Four electrons on a sphere around a monopole

Four electrons move on a continuous sphere of radius R = 2 bohr, pierced evenly by two flux quanta (all Landau levels, no Zeeman term). In units of R and ħ²/mR², and with kinetic momenta π, H = Σ½πᵢ² + ΣV over six pairs, with V = 2/r along the chord r. E is the lowest level with S = 1, L = 0.

Bounds are rounded outwards (lower ones down, upper ones up). Gaps come from the printed numbers.

Shells l = 1, 2, 3, 4, … have energies 0.5, 2.5, 5.5, 9.5, … This symmetry first occurs in the configuration (1)³(2), and has 1, 1, 2, 3, 4, 1, 3, … multiplets at kinetic energies 4, 6, 8, 9, 11, 12, 13, … So r ≤ 2 gives E ≥ 4 + 6 × 1 = 10.

In Legendre polynomials 1/r = ΣPₖ and r = 4/3 − (4/5)P₁ − (4/21)P₂ − (4/45)P₃ − … By exchange symmetry and angular momentum J, that state and the first of some other symmetries have these numbers of pairs.
pair | J | ⟨1/r⟩ = ⟨P₀⟩ + ⟨P₁⟩ + … | ⟨r⟩ | S = 1, L = 0 | S = 2, L = 2 | S = 1, L = 4 | S = 0, L = 4
(1)², antisymmetric | 1 | 1 − 1/4 − 1/20 = 7/10 | 54/35 | 3/2 | 3 | 3/2 | 3/2
(1)², symmetric | 2 | 1 + 1/4 + 1/100 = 63/50 | 198/175 | 3/2 | 0 | 3/2 | 3/2
(1)(2), antisymmetric | 1 | 1 − 3/10 + 1/10 − 3/35 = 5/7 | 164/105 | 1 | 3/5 | 0 | 0
(1)(2), antisymmetric | 2 | 1 + 1/15 − 1/5 − 1/35 = 88/105 | 416/315 | 3/2 | 1 | 2/3 | 0
(1)(2), antisymmetric | 3 | 1 − 2/15 − 4/35 − 1/245 = 110/147 | 3224/2205 | 0 | 7/5 | 11/6 | 3/2
(1)(2), symmetric | 1 | 1 − 1/5 − 1/5 + 3/35 = 24/35 | 32/21 | 1/2 | 0 | 0 | 0
(1)(2), symmetric | 2 | 1 − 7/30 + 3/10 + 1/35 = 23/21 | 92/63 | 0 | 0 | 0 | 2/3
(1)(2), symmetric | 3 | 1 + 7/15 + 3/35 + 1/245 = 1144/735 | 416/441 | 0 | 0 | 1/2 | 5/6
For S = 1, L = 0, first order is 4 + 2 × (1.0500 + 1.8900 + 0.7143 + 1.2571 + 0.3429), so E ≤ 14.509. Bazley's V ≥ Π(ΠV⁻¹Π)⁻¹Π, with Π projecting on this configuration, puts 1/⟨r⟩ for ⟨1/r⟩, giving 4 + 2 × (0.9722 + 1.3258 + 0.6402 + 1.1358 + 0.3281) ≈ 12.804, but the untouched levels start at 6, so only that much is proved.

Projecting V + c on all products under a kinetic cut leaves the others above cut − 6c. For example 1/(V + 1.2) ≈ 0.357 − 0.139P₁ − 0.0632P₂ − 0.0355P₃ − … Against Rayleigh–Ritz there, relative to the Coulomb shift 9.76:
cut | multiplets | c | lower | upper | gap | time
9 | 4 | 0 | 9.000 | 13.972 | 51% | 90 ms
12 | 11 | 0 | 12.000 | 13.835 | 19% | 0.23 s
16 | 23 | 0.3 | 13.584 | 13.784 | 2.0% | 0.49 s
21 | 50 | 1.2 | 13.641 | 13.758 | 1.2% | 7.6 s (with set-up for all rows)
At the last cut c = 0 would give 13.619. Altogether 13.641 ≤ E ≤ 13.758. In the trial state's main configurations, the projected (and trial) state has weight 0.913 (0.886) in (1)³(2), 0.051 (0.066) in (1)(2)³, 0.019 (0.023) in (1)²(2)², 0.006 (0.010) in (1)(2)²(3) and 0.007 (0.008) in (1)²(2)(3), and its pairs average P₁ ≈ −0.120 (−0.124), P₂ ≈ −0.080 (−0.086) and P₃ ≈ −0.021 (−0.024).

The same method encloses those other symmetries' lowest levels.
symmetry | first in | first order | lowest level | against E
S = 2, L = 2 | (1)³(2) | 4 + 2 × (2.1000 + 0.4286 + 0.8381 + 1.0476) ≈ 12.829 | [12.631, 12.651] | 0.990 to 1.127 below
S = 1, L = 4 | (1)³(2) | 4 + 2 × (1.0500 + 1.8900 + 0.5587 + 1.3719 + 0.7782) ≈ 15.298 | [13.83, 14.00] | 0.072 to 0.359 above
S = 0, L = 4 | (1)³(2) | 4 + 2 × (1.0500 + 1.8900 + 1.1224 + 0.7302 + 1.2971) ≈ 16.179 | [14.14, 14.30] | 0.382 to 0.659 above